Ground-state bootstrap of a Fermi–Pasta–Ulam–Tsingou chain with fixed ends

On the whole of ℝ², with ħ = 1, H = ½(p_x² + p_y²) + V and
  V = −[x² + (y − x)² + y²] + [x³ + (y − x)³ − y³] + 0.5[x⁴ + (y − x)⁴ + y⁴].
Bound the ground energy E₀ on both sides.

Bounds, including derived ones, are rounded outwards (lower ones down, upper ones up). Widths, growth factors and percentages come from the printed numbers, and keep two significant digits.

Expanded, V = x⁴ − 2x³y + 3x²y² − 2xy³ + y⁴ + 3x²y − 3xy² − 2x² + 2xy − 2y². The ground state is invariant under (x, y) → (−y, −x). The partial derivatives of V are
  V_x = 4x³ − 6x²y + 6xy² − 2y³ + 6xy − 3y² − 4x + 2y
  V_y = −2x³ + 6x²y − 6xy² + 4y³ + 3x² − 6xy + 2x − 4y
Stationarity, ⟨[H, O]⟩ = 0, gives
  O = xp_x: ⟨p_x²⟩ = 4⟨x⁴⟩ − 6⟨x³y⟩ + 6⟨x²y²⟩ − 2⟨xy³⟩ + 6⟨x²y⟩ − 3⟨xy²⟩ − 4⟨x²⟩ + 2⟨xy⟩
  O = p_x: 4⟨x³⟩ − 6⟨x²y⟩ + 6⟨xy²⟩ − 2⟨y³⟩ + 6⟨xy⟩ − 3⟨y²⟩ − 4⟨x⟩ + 2⟨y⟩ = 0
So E₀ = ⟨ε⟩, with ε = 3x⁴ − 6x³y + 9x²y² − 6xy³ + 3y⁴ + 7.5x²y − 7.5xy² − 4x² + 4xy − 4y².

Every state has ⟨O†O⟩ ≥ 0, and the ground state also has ⟨O†[H, O]⟩ ≥ 0, as O cannot lower its energy. For O = ∂_x + W, with a polynomial W, these are ⟨P⟩ ≥ 0 and ⟨N⟩ ≥ 0, where
  P = xV_x + W² − W_x, N = ½V_xx − 2WV_x + 0.5|∇W|², and likewise in the other variables.

From below:
  O = ∂_x − 0.5 + 1.3x − 0.4y + 0.4x² + 0.8xy − 0.5y²: P₁ = 4.16x⁴ − 5.36x³y + 6.24x²y² − 2.8xy³ + 0.25y⁴ + 1.04x³ + 7.76x²y − 4.94xy² + 0.4y³ − 2.71x² + 0.16xy + 0.66y² − 2.1x − 0.4y − 1.05
  O = ∂_y + 0.5 − 0.4x + 1.3y + 0.5x² − 0.8xy − 0.4y²: P₂ = 0.25x⁴ − 2.8x³y + 6.24x²y² − 5.36xy³ + 4.16y⁴ − 0.4x³ + 4.94x²y − 7.76xy² − 1.04y³ + 0.66x² + 0.16xy − 2.71y² + 0.4x + 2.1y − 1.05
  ε − 0.5P₁ − 0.5P₂ = 0.795x⁴ − 1.92x³y + 2.76x²y² − 1.92xy³ + 0.795y⁴ − 0.32x³ + 1.15x²y − 1.15xy² + 0.32y³ − 2.975x² + 3.84xy − 2.975y² + 0.85x − 0.85y + 1.05
This equals −2.27 + vᵀGv, where the positive pivots of G's Gaussian elimination show that it is a sum of squares:
  v = (y², xy, x², y, x, 1), G = [0.795, −0.96, 0.709, 0.16, −0.2526, −1.562; −0.96, 1.342, −0.96, −0.3224, 0.3224, 1.967; 0.709, −0.96, 0.795, 0.2526, −0.16, −1.562; 0.16, −0.3224, 0.2526, 0.149, −0.047, −0.425; −0.2526, 0.3224, −0.16, −0.047, 0.149, 0.425; −1.562, 1.967, −1.562, −0.425, 0.425, 3.32], pivots ≈ 0.80, 0.18, 0.10, 0.013, 0.0042, 0.060
Hence E₀ ≥ −2.27.

From above:
  O = ∂_x + 2.4x: N₃ = −19.2x⁴ + 28.8x³y − 28.8x²y² + 9.6xy³ − 28.8x²y + 14.4xy² + 25.2x² − 15.6xy + 3y² + 3y + 0.88
  O = ∂_y + 2.4y: N₄ = 9.6x³y − 28.8x²y² + 28.8xy³ − 19.2y⁴ − 14.4x²y + 28.8xy² + 3x² − 15.6xy + 25.2y² − 3x + 0.88
  −ε − 0.17N₃ − 0.17N₄ − 0.1V_x + 0.1V_y = 0.264x⁴ − 0.528x³y + 0.792x²y² − 0.528xy³ + 0.264y⁴ − 0.6x³ + 1.044x²y − 1.044xy² + 0.6y³ − 0.494x² + 0.104xy − 0.494y² + 1.11x − 1.11y − 0.2992
This equals −1.25 + vᵀGv:
  v = (y², xy, x², y, x, 1), G = [0.264, −0.264, 0.23, 0.3, −0.267, −0.451; −0.264, 0.332, −0.264, −0.255, 0.255, 0.427; 0.23, −0.264, 0.264, 0.267, −0.3, −0.451; 0.3, −0.255, 0.267, 0.408, −0.375, −0.555; −0.267, 0.255, −0.3, −0.375, 0.408, 0.555; −0.451, 0.427, −0.451, −0.555, 0.555, 0.9508], pivots ≈ 0.26, 0.068, 0.047, 0.020, 0.0019, 0.054
Hence E₀ ≤ 1.25.

Give weight 1 to x and y and weight 2 to each momentum. Both conditions, for all O up to a total weight, and stationarity, for products of two such O, form a semidefinite program in the moments. Its least and greatest ⟨H⟩ bound E₀, and its duals are checked exactly. The width between the bounds is relative to the zero-point energy, E₀ − min V ≈ 2.96.

constraints | free moments | lower | upper | width | seconds
⟨V⟩ with position moments only | 8 | −3.3380 | none | — | 0.02
weight 2, without ⟨O†[H, O]⟩ ≥ 0 | 7 | −2.04 | none | — | 0.02
weight 2 (8 operators) | 9 | −2.04 | 0.66 | 0.91 | 0.05
weight 3 (16 operators) | 19 | −0.59 | 0.25 | 0.28 | 0.08
weight 4 (30 operators) | 29 | −0.3842 | −0.049 | 0.11 | 0.2
weight 5 (50 operators) | 47 | −0.37813 | −0.331 | 0.016 | 0.7
weight 6 (80 operators) | 64 | −0.3779430 | −0.37763 | 1.1×10⁻⁴ | 3
weight 7 (120 operators) | 92 | −0.37793951 | −0.37793854 | 3.3×10⁻⁷ | 13

Trial states give E₀ ≤ −0.24 (Hartree product) and E₀ ≤ −0.37793944 (44 oscillator states a variable). The bootstrap's upper bound passes the first at weight 5.

With constraints left out at weight 6, each bound's distance from the opposite end of the best interval, [−0.37793951, −0.37793944], grows by the factor in brackets:

restriction | lower | upper
momenta appear in no product | −0.67 (×82000) | 0.37 (×2400)
no product of two momenta | −0.37856 (×170) | −0.11 (×870)
no O above weight 2 mixes variables | −0.51 (×37000) | −0.06 (×1000)
⟨O†O⟩ only without momenta | −0.378008 (×19) | −0.364 (×45)
⟨O†O⟩ only to weight 5 | −0.377961 (×6.1) | −0.367 (×35)

The same constraints bound other means. The further columns are uncertified.

mean of | certified at weight 6 | a loose optimum at weight 2, without ⟨O†[H, O]⟩ ≥ 0 | Hartree product state
x | [0.27426, 0.27469] | 0.085 | 0.52
x² | [0.73518, 0.73559] | 1.37 | 0.57
xy | [0.07323, 0.07389] | 0.51 | −0.27
x⁴ | [1.2141, 1.2155] | 2.94 | 0.65
p_x² | [0.93825, 0.93869] | 0.68 | 1.07

The covariance of x and y is in [0.14844, 0.14935], so they are correlated. O = x + y − 0.28x² + 0.28y² − 0.08x³ − 0.08y³ has zero mean, ⟨O[H, O]⟩ ≤ 0.654 and ⟨O²⟩ ≥ 1.4661, so E₁ − E₀ ≤ 0.447 (diagonalization gives 0.394). A Gaussian with variances 0.19 and 0.19, centred at (0.61, −0.61), gives E₀ ≤ −0.042, above the best upper bound by 11% of the zero-point energy.